Testing whether energies add for a hindered plane rotor

A plane rotor has H = −d²/dθ² + V with V = 4 cos θ − (1/2) cos 3θ, on 2π-periodic functions and in units of its rotational constant. E₀ is its lowest energy. The ground state has no node, so work among states even in θ. With c = cos θ ∈ [−1, 1], V = 11c/2 − 2c³. Let e₁ and e₂ be the corresponding energies with V replaced by V₁ = −2c³ and by V₂ = 11c/2. Prove or refute the claim E₀ ≥ e₁ + e₂.

Bounds are rounded outwards (lower ones down, upper ones up). Percentages and bounds on e₁ + e₂ come from the rounded numbers as printed.

Adding the two Hamiltonians counts the kinetic energy twice, so the claim is not automatic. For real W(θ), integrating ‖ψ′ + Wψ‖² by parts gives H = A†A + U, with A = d/dθ + W and U = V + W′ − W². As A†A ≥ 0, H ≥ inf U, and a number lies under U if the difference can be written with no negative term.

For V₁. Take ψ = 1 + c, so that ψ′ = −sin θ. Averaging over the normalized measure, ⟨cⁿ⁺²⟩/⟨cⁿ⟩ = (n + 1)/(n + 2) and odd moments vanish, so ⟨c²⟩ = 1/2 and ⟨c⁴⟩ = 3/8. Then
  norm = ⟨c² + 2c + 1⟩ = 1/2 + 1 = 3/2
  kinetic = ⟨−c² + 1⟩ = −1/2 + 1 = 1/2
  potential = ⟨−2c⁵ − 4c⁴ − 2c³⟩ = −3/2
and e₁ ≤ (1/2 − 3/2)/(3/2) = −2/3 < −0.66.

For V₂. Take ψ = 1 − 4c/3, so that ψ′ = (4/3) sin θ. Averaging over the normalized measure, ⟨cⁿ⁺²⟩/⟨cⁿ⟩ = (n + 1)/(n + 2) and odd moments vanish, so ⟨c²⟩ = 1/2. Then
  norm = ⟨16c²/9 − 8c/3 + 1⟩ = 8/9 + 1 = 17/9
  kinetic = ⟨−16c²/9 + 16/9⟩ = −8/9 + 16/9 = 8/9
  potential = ⟨88c³/9 − 44c²/3 + 11c/2⟩ = −22/3
and e₂ ≤ (8/9 − 22/3)/(17/9) = −58/17 < −3.41.

For V. With W = a sin θ, U = −2c³ + a²c² + (a + 11/2)c − a², and inf U is largest near a = −0.884. For W = −sin θ,
  W′ = −c and W² = 1 − c²
  U = −2c³ + c² + 9c/2 − 1
  U + 3 = −2c³ + c² + 9c/2 + 2 = (c + 3/4)²(23/8 − 2c) + (9/8)(c + 7/12)² ≥ 0
so E₀ ≥ −3.

So e₁ + e₂ ≤ −4.07 < −3.00 ≤ E₀, and the claim is true here. Numerically (uncertified) e₁ ≈ −0.754, e₂ ≈ −3.907 and E₀ ≈ −2.576, so the sum is off by 223% of the zero-point energy (0.935).